Stability against breakup of K⁺ K⁺ d̄ π⁻

Four point charges move in continuous three-dimensional space, with H = Σ pᵢ²/2mᵢ + Σᵢ<ⱼ qᵢqⱼ/rᵢⱼ and ħ = 1. Particles 1 to 4 are d̄, K⁺, K⁺, π⁻, with charges −1, +1, +1, −1 and masses 17.75, 4.672, 4.672, 1.321 in muon masses, so that energies are in muonic hartree. Only Coulomb forces act, and nothing decays. E is the bottom of the spectrum, at zero total momentum, with identical particles symmetric in space. Labels such as 12 name groups of particles. Is there a bound state, and by how much?

All bounds are rounded outwards (lower ones down, upper ones up), with T and the required −V rounded up. Percentages come from the printed numbers and, except the first trial function's, are rounded down.

By the HVZ theorem the continuum starts at the lowest breakup into two fragments. A trial energy proves binding only against lower bounds on those. A fragment with no attraction counts as 0, and a pair with attraction −g/r and ν = 1/mᵢ + 1/mⱼ has −g²/(2ν). Triples are bounded below by a verified local energy (Barta) or by their pairs. Upper bounds come from Gaussians or from their own breakups. Rounded outwards:
12 (d̄ K⁺), 13: g = 1, ν = 1/17.75 + 1/4.672, energy [−1.84926, −1.84925]
24 (K⁺ π⁻), 34: g = 1, ν = 1/4.672 + 1/1.321, energy [−0.51492, −0.51491]
123 (d̄ K⁺ K⁺): [−1.94604, −1.93521], at least 4.6% below its pair 12
124 (d̄ K⁺ π⁻), 134: [−1.85202, −1.84925], not shown to be below its pair 12
234 (K⁺ K⁺ π⁻): [−0.55486, −0.55186], at least 7.1% below its pair 24

The breakups, up to symmetry, are:
fragments | their charges | energy
12 + 34 | 0, 0 | [−2.36418, −2.36416]
123 + 4 | +1, −1 | [−1.94604, −1.93521]
124 + 3 | −1, +1 | [−1.85202, −1.84925]
234 + 1 | +1, −1 | [−0.55486, −0.55186]
14 + 23 | −2, +2 | 0
The lowest is 12 + 34.

A first trial function is exp(−Σ aᵢⱼrᵢⱼ²), with a₁₂ = a₁₃ = 1.7, a₂₄ = a₃₄ = 0.14 and the rest zero. Its kinetic energy is (3/2)Σaν ≈ (3/2)(2 × 1.7 × 0.2704 + 2 × 0.14 × 0.9710) ≈ 1.787. Each ⟨1/r⟩ is √(8/(πΩ)), where Ω is the pair's resistance in a network of conductances aᵢⱼ: Ω₁₂ = Ω₁₃ = 0.5659, Ω₁₄ = 3.866, Ω₂₃ = 1.087, Ω₂₄ = Ω₃₄ = 3.843. The potential energy is −2 × 2.121 + 0.8116 + 1.531 − 2 × 0.8140 ≈ −3.527. The total, about −1.740, is 26% short of −2.36418.

Sums of such Gaussians, symmetrized and with every aᵢⱼ locally optimized as a random search adds terms, under a growing cap on their widths, give in ball arithmetic the upper bounds U. Margins are relative, and rounded down.
Gaussians | U | margin below −2.36418 | seconds
1 | −2.060 | −12.9% | 0.02
3 | −2.330 | −1.45% | 0.08
8 | −2.417 | 2.23% | 0.2
20 | −2.45122 | 3.68% | 1
60 | −2.45811 | 3.97% | 2.6
200 | −2.45863 | 3.99% | 13

U first passes −2.36418 with eight Gaussians. The system is bound, by at least 0.0944. A separate splitting of H into triples gives E ≥ −2.7671, so the binding energy is at most 0.403.

In the last trial state (⟨1/r⟩ is rounded so as to raise the energy, and ⟨r⟩ is uncertified):
pairs | qᵢqⱼ | ⟨1/r⟩ | ⟨r⟩ | ⟨r⟩ of the pair alone
12, 13 | −1 | 2.5447 | 0.724 | 0.406
14 | +1 | 0.80820 | 1.66 | –
23 | +1 | 1.1864 | 1.14 | –
24, 34 | −1 | 0.91114 | 1.59 | 1.46
Its potential energy is thus V ≤ −4.9170, and its kinetic energy is found to be T ≤ 7.3553/m₁ + 3.8238/m₂ + 3.8238/m₃ + 0.53813/m₄. For other masses the same state, best dilated, gives E ≤ −V²/(4T). That proves binding if it's below each breakup whose fragments don't have opposite charges, since a 1/r tail binds any that do. For example:
change | T | E ≤ | those breakups ≥ | verdict
m₁ × 0.8 | 2.5623 | −2.3589 | −2.2727 (12 + 34) | bound
m₁ × 1.25 | 2.3758 | −2.5440 | −2.4446 (12 + 34) | bound
m₂ × 0.8 | 2.6633 | −2.2694 | −2.3373 (13 + 24) | undecided
m₂ × 1.25 | 2.2950 | −2.6336 | −2.7121 (12 + 34) | undecided
m₄ × 0.8 | 2.5605 | −2.3605 | −2.2802 (12 + 34) | bound
m₄ × 1.25 | 2.3772 | −2.5425 | −2.4593 (12 + 34) | bound
m₂ and m₃ × 0.8 | 2.8679 | −2.1075 | −2.0318 (12 + 34) | bound
m₂ and m₃ × 1.25 | 2.1313 | −2.8359 | −2.7358 (12 + 34) | bound
At the original masses it's enough that −V ≥ 4.8220 > √(4 × 2.4587 × 2.36418). The repulsions add up to at most 1.995 and can only raise thresholds, so they could all be 4.7% stronger.

Suppose that only one level of the trial state's symmetry lay below ρ = −2.36418, which isn't proved. With the state's variance of 0.130 and ρ − U ≥ 0.0944, Temple's inequality would give E ≥ −2.458636 − 0.130/0.0944 ≥ −3.84, no better than −2.7671. A further calculation, which weights the residual by the inverse kinetic energy (Lehmann and Goerisch), would give −2.45965. Without the hypothesis, this shows only that some level lies between that value and ρ.